Counting the bound states of a sech-type well on the line

(a) A particle on the line has H = −d²/dx² + V with V = −20 sech²x + 2 sech⁴x (ħ²/2m = 1). How many levels E₀ < E₁ < … lie below the continuum among even states? Also enclose the highest of them.
(b) As in (a), with V = −20 sech²x + 6 sech⁴x.
(c) As in (a), with V = −20 sech²x + 10 sech⁴x.

Bounds are rounded outwards (lower ones down, upper ones up). Gaps and percentages come from the rounded numbers as printed.

(a) All levels below are those among even states. Put y = sech²x ∈ (0, 1], so that y′ = −2y tanh x, tanh²x = 1 − y and V = 2y² − 20y. The continuum starts at 0, which is also the min–max value of any level that doesn't exist.

The Pöschl–Teller potential V₀ = −20y has levels eₙ = −(4 − 2n)² for n < 2, and a continuum from 0. Since
  V − V₀ = 2y² ≥ 0
min–max gives E₂ ≥ 0. So there are at most two levels among even states.

Take φ = sech²x and the orthogonal χ = (y − 4/5)φ. Matrix elements are taken as (g, Hh) = ∫(g′h′ + Vgh). Averaging over the normalized φ², ⟨yⁿ⁺¹⟩/⟨yⁿ⟩ = 2(n + 2)/(2n + 5), so ⟨y⟩ = 4/5, ⟨y²⟩ = 24/35, ⟨y³⟩ = 64/105 and ⟨y⁴⟩ = 128/231. Then
  (φ, Hφ) = ⟨4 − 24y + 2y²⟩ = 4 − 96/5 + 48/35 = −484/35
  (φ, Hχ) = ⟨−16/5 + 136y/5 − 148y²/5 + 2y³⟩ = −16/5 + 544/25 − 3552/175 + 128/105 = −272/525
  (χ, Hχ) = ⟨64/25 − 704y/25 + 1552y²/25 − 196y³/5 + 2y⁴⟩ = 64/25 − 2816/125 + 37248/875 − 1792/75 + 256/231 = −5312/28875
  ‖χ‖² = ⟨16/25 − 8y/5 + y²⟩ = 16/25 − 32/25 + 24/35 = 8/175
The Ritz values solve (E + 484/35)(E + 664/165) = 9248/1575, so E₀ ≤ −2062/231 − √((5662/1155)² + 9248/1575) < −14.394 and E₁ ≤ −2062/231 + √((5662/1155)² + 9248/1575) < −3.458. That is below 0, so the count among even states is exactly two.

The Pöschl–Teller potential V₀ = −456y/25 has levels eₙ = −(19/5 − 2n)² for n < 19/10, and a continuum from 0. Since
  V − V₀ + 2/5 = 2/5 − 44y/25 + 2y² = 2(y − 11/25)² + 8/625 ≥ 0
min–max gives E₁ ≥ −81/25 − 2/5 = −91/25.

So −3.640 ≤ E₁ ≤ −3.458, a gap of 5.2% of its binding energy. Numerically (uncertified) E₁ ≈ −3.4859. On the same scale the lower bound misses it by 4.4%, and the upper by 0.80%.

(b) Put y = sech²x ∈ (0, 1], so that y′ = −2y tanh x, tanh²x = 1 − y and V = 6y² − 20y.

The Pöschl–Teller potential V₀ = −20y has levels eₙ = −(4 − 2n)² for n < 2, and a continuum from 0. Since
  V − V₀ = 6y² ≥ 0
min–max gives E₂ ≥ 0. So there are at most two levels among even states.

Take φ = (sech x)^(3/2) and the orthogonal χ = (y − 3/4)φ. Averaging over the normalized φ², ⟨yⁿ⁺¹⟩/⟨yⁿ⟩ = (2n + 3)/(2(n + 2)), so ⟨y⟩ = 3/4, ⟨y²⟩ = 5/8, ⟨y³⟩ = 35/64 and ⟨y⁴⟩ = 63/128. Then
  (φ, Hφ) = ⟨9/4 − 89y/4 + 6y²⟩ = 9/4 − 267/16 + 15/4 = −171/16
  (φ, Hχ) = ⟨−27/16 + 351y/16 − 119y²/4 + 6y³⟩ = −27/16 + 1053/64 − 595/32 + 105/32 = −35/64
  (χ, Hχ) = ⟨81/64 − 1305y/64 + 107y²/2 − 165y³/4 + 6y⁴⟩ = 81/64 − 3915/256 + 535/16 − 5775/256 + 189/64 = −25/128
  ‖χ‖² = ⟨9/16 − 3y/2 + y²⟩ = 9/16 − 9/8 + 5/8 = 1/16
The Ritz values solve (E + 171/16)(E + 25/8) = 1225/256, so E₀ ≤ −221/32 − √((121/32)² + 1225/256) < −11.274 and E₁ ≤ −221/32 + √((121/32)² + 1225/256) < −2.537. That is below 0, so the count among even states is exactly two.

The Pöschl–Teller potential V₀ = −63y/4 has levels eₙ = −(7/2 − 2n)² for n < 7/4, and a continuum from 0. Since
  V − V₀ + 23/30 = 23/30 − 17y/4 + 6y² = 6(y − 17/48)² + 9/640 ≥ 0
min–max gives E₁ ≥ −9/4 − 23/30 = −181/60.

So −3.017 ≤ E₁ ≤ −2.537, a gap of 19% of its binding energy. Numerically (uncertified) E₁ ≈ −2.5540. On the same scale the lower bound misses it by 18%, and the upper by 0.67%.

(c) Put y = sech²x ∈ (0, 1], so that y′ = −2y tanh x, tanh²x = 1 − y and V = 10y² − 20y.

The Pöschl–Teller potential V₀ = −20y has levels eₙ = −(4 − 2n)² for n < 2, and a continuum from 0. Since
  V − V₀ = 10y² ≥ 0
min–max gives E₂ ≥ 0. So there are at most two levels among even states.

Take φ = sech x and the orthogonal χ = (y − 2/3)φ. Averaging over the normalized φ², ⟨yⁿ⁺¹⟩/⟨yⁿ⟩ = 2(n + 1)/(2n + 3), so ⟨y⟩ = 2/3, ⟨y²⟩ = 8/15, ⟨y³⟩ = 16/35 and ⟨y⁴⟩ = 128/315. Then
  (φ, Hφ) = ⟨1 − 21y + 10y²⟩ = 1 − 14 + 16/3 = −23/3
  (φ, Hχ) = ⟨−2/3 + 17y − 89y²/3 + 10y³⟩ = −2/3 + 34/3 − 712/45 + 32/7 = −184/315
  (χ, Hχ) = ⟨4/9 − 40y/3 + 397y²/9 − 127y³/3 + 10y⁴⟩ = 4/9 − 80/9 + 3176/135 − 2032/105 + 256/63 = −28/135
  ‖χ‖² = ⟨4/9 − 4y/3 + y²⟩ = 4/9 − 8/9 + 8/15 = 4/45
The Ritz values solve (E + 23/3)(E + 7/3) = 8464/2205, so E₀ ≤ −5 − √((8/3)² + 8464/2205) = −5 − 4√7545/105 < −8.30 and E₁ ≤ −5 + √((8/3)² + 8464/2205) = 4√7545/105 − 5 < −1.69. That is below 0, so the count among even states is exactly two.

The Pöschl–Teller potential V₀ = −12y has levels eₙ = −(3 − 2n)² for n < 3/2, and a continuum from 0. Since
  V − V₀ + 8/5 = 8/5 − 8y + 10y² = 10(y − 2/5)² ≥ 0
min–max gives E₁ ≥ −1 − 8/5 = −13/5.

So −2.60 ≤ E₁ ≤ −1.69, a gap of 53% of its binding energy. Numerically (uncertified) E₁ ≈ −1.730. On the same scale the lower bound misses it by 50%, and the upper by 2.3%.